Handy–Bessis bounds for the potential −5x⁴ + 5x² on −1 < x < 1

A particle is held in −1 < x < 1 by hard walls, where ψ = 0. It has H = ½p² + V, with V = −5x⁴ + 5x² and ħ = m = 1. V has a local minimum of 0 at x = 0; local maxima of 1.25 at x ≈ ±0.707. Bound the lowest level, E₀.

Bounds, including derived ones, are rounded outwards (lower ones down, upper ones up). Widths and widening factors come from the printed numbers.

The lowest state has no node, so μₜ = ∫xᵗψ dx are the moments of a positive measure. For a test function h, (H − E)h = R with
  R = −0.5h″ + (−5x⁴ + 5x² − E)h.
At E = E₀, ∫Rψ dx = −σh(−1) − σh(1), where σ = 0.5|ψ′| at x = 1. Taking h = xᵗ for even t gives
  −5μₜ₊₄ + 5μₜ₊₂ − Eμₜ − 0.5t(t − 1)μₜ₋₂ + 2σ = 0
With μ₀ = 1, in terms of E, μ₂ and μ₄,
  σ = 0.5E − 2.5μ₂ + 2.5μ₄
  μ₆ = −0.2 + 0.2E − μ₂ − 0.2Eμ₂ + 2μ₄
  μ₈ = −0.2 + 0.4E − 3.2μ₂ − 0.2Eμ₂ + 3μ₄ − 0.2Eμ₄
  μ₁₀ = −0.2 + 0.64E − 0.04E² − 4.2μ₂ + 0.04E²μ₂ + μ₄ − 0.6Eμ₄
  μ₁₂ = 0.92 − 0.24E − 0.12E² + 0.4μ₂ + 1.76Eμ₂ + 0.08E²μ₂ − 9.2μ₄ − 1.2Eμ₄ + 0.04E²μ₄

Their Hankel matrix must be positive, also when weighted by 1 − x². For instance,
  μ₂μ₆ − μ₄² = −0.2μ₂ + 0.2Eμ₂ − μ₂² − 0.2Eμ₂² + 2μ₂μ₄ − μ₄² ≥ 0
  μ₄μ₈ − μ₆² = −0.04 + 0.08E − 0.04E² − 0.4μ₂ + 0.32Eμ₂ + 0.08E²μ₂ + 0.6μ₄ − 0.4Eμ₄ − μ₂² − 0.4Eμ₂² − 0.04E²μ₂² + 0.8μ₂μ₄ + 0.6Eμ₂μ₄ − μ₄² − 0.2Eμ₄² ≥ 0
Where that fails, some h has R > 0 and is not negative at a wall, which the integral above forbids at E₀. At E = 0.7,
  h = −x² + 1.2
  h″ = −2
  R = 5x⁶ − 11x⁴ + 6.7x² + 0.16
R is positive for −1 < x < 1, with minimum 0.16 at x = 0. As h > 0 too, the local energy E + R/h exceeds E, and E₀ > 0.7 (Barta).
At E = 1.54,
  h = −x⁶ + 2.4x⁴ − 3.9x² + 2.52
  h″ = −30x⁴ + 28.8x² − 7.8
  R = 5x¹⁰ − 17x⁸ + 33.04x⁶ − 20.796x⁴ + 4.206x² + 0.0192
R is positive for −1 < x < 1, with minimum 0.019 at x = 0. Also h > 0, so E₀ > 1.54.
At E = 2.2,
  h = −x⁴ + 3x² − 1.9
  h″ = −12x² + 6
  R = 5x⁸ − 20x⁶ + 26.7x⁴ − 10.1x² + 1.18
R is positive for −1 < x < 1, with minimum 0.030 at x ≈ ±0.507. Here h(1) = 0.1, and h changes sign at x ≈ ±0.953. Kept only where h < 0, so that hR < 0, the test function is a trial state of energy below E, so E₀ < 2.2.
At E = 1.68,
  h = −x⁸ + 3.3x⁶ − 4.95x⁴ + 6.6x² − 3.949
  h″ = −56x⁶ + 99x⁴ − 59.4x² + 13.2
  R = 5x¹² − 21.5x¹⁰ + 42.93x⁸ − 35.294x⁶ + 11.561x⁴ − 1.133x² + 0.03432
R is positive for −1 < x < 1, with minimum 5.2×10⁻⁴ at x ≈ ±0.261. Here h(1) = 0.001, and h changes sign just inside the walls, so E₀ < 1.68.
The table has the best bounds found as more moments are used, each with an exactly checked h. Diagonalization guides the search for E. The interval's width is relative to the first excitation energy, E₁ − E₀ ≈ 4.10.

moments up to | largest parity block | E₀ | width | seconds
x⁴ | 2 | ≥ −0.1 | — | 0.04
x⁶ | 2 | ≥ 0.9 | — | 0.04
x⁸ | 3 | [1.19, 2.06] | 0.21 | 0.06
x¹⁰ | 3 | [1.57, 1.84] | 0.066 | 0.05
x¹² | 4 | [1.648, 1.679] | 0.0076 | 0.04
x¹⁴ | 4 | [1.6640, 1.6690] | 0.0012 | 0.04
x¹⁶ | 5 | [1.66568, 1.66636] | 1.7×10⁻⁴ | 0.04
x²⁰ | 6 | [1.6660705, 1.6660769] | 1.6×10⁻⁶ | 0.06
x²⁴ | 7 | [1.66607405, 1.66607410] | 1.2×10⁻⁸ | 0.07

With moments up to x¹⁰: leaving out the matrix weighted by 1 − x² widens the interval to [1.57, 2.06], by a factor of 1.8.

E₀ is concave in the coefficient of x⁴ in V, with slope ⟨x⁴⟩. The same method gives E₀ ≥ 1.5921987 at −7 and E₀ ≥ 1.7358346 at −3. The chords to E₀ ≤ 1.66607410 at −5 put ⟨x⁴⟩ in [0.0348, 0.0370], and diagonalization gives 0.0359.

Let E* be the lowest level for odd states. With test functions x h,
  R = −0.5h″ − x⁻¹h′ + (−5x⁴ + 5x² − E)h
  −5μₜ₊₄ + 5μₜ₊₂ − Eμₜ − 0.5t(t + 1)μₜ₋₂ + 2σ = 0
  σ = 0.5E − 2.5μ₂ + 2.5μ₄
  μ₆ = −0.6 + 0.2E − μ₂ − 0.2Eμ₂ + 2μ₄
  μ₈ = −0.6 + 0.4E − 4μ₂ − 0.2Eμ₂ + 3μ₄ − 0.2Eμ₄
At E = 5.67,
  h = x⁸ − 4x⁶ + 7.8x⁴ − 10.14x² + 5.344
  h′ = 8x⁷ − 24x⁵ + 31.2x³ − 20.28x
  h″ = 56x⁶ − 120x⁴ + 93.6x² − 20.28
  R = −5x¹² + 25x¹⁰ − 64.67x⁸ + 76.38x⁶ − 37.646x⁴ + 6.2138x² + 0.11952
R is positive for −1 < x < 1, with minimum 0.018 at x ≈ ±0.686. Also h > 0, so E* > 5.67.
At E = 5.81,
  h = −x⁸ + 3.7x⁶ − 7x⁴ + 9.05x² − 4.749
  h′ = −8x⁷ + 22.2x⁵ − 28x³ + 18.1x
  h″ = −56x⁶ + 111x⁴ − 84x² + 18.1
  R = 5x¹² − 23.5x¹⁰ + 59.31x⁸ − 65.747x⁶ + 31.965x⁴ − 6.3255x² + 0.44169
R is positive for −1 < x < 1, with minimum 0.0044 at x ≈ ±0.838. Here h(1) = 0.001, and h changes sign just inside the walls, so E* < 5.81.
Moments up to x²⁴ put E* in [5.77054010, 5.77054022], and E* − E₀ in [4.10446600, 4.10446617].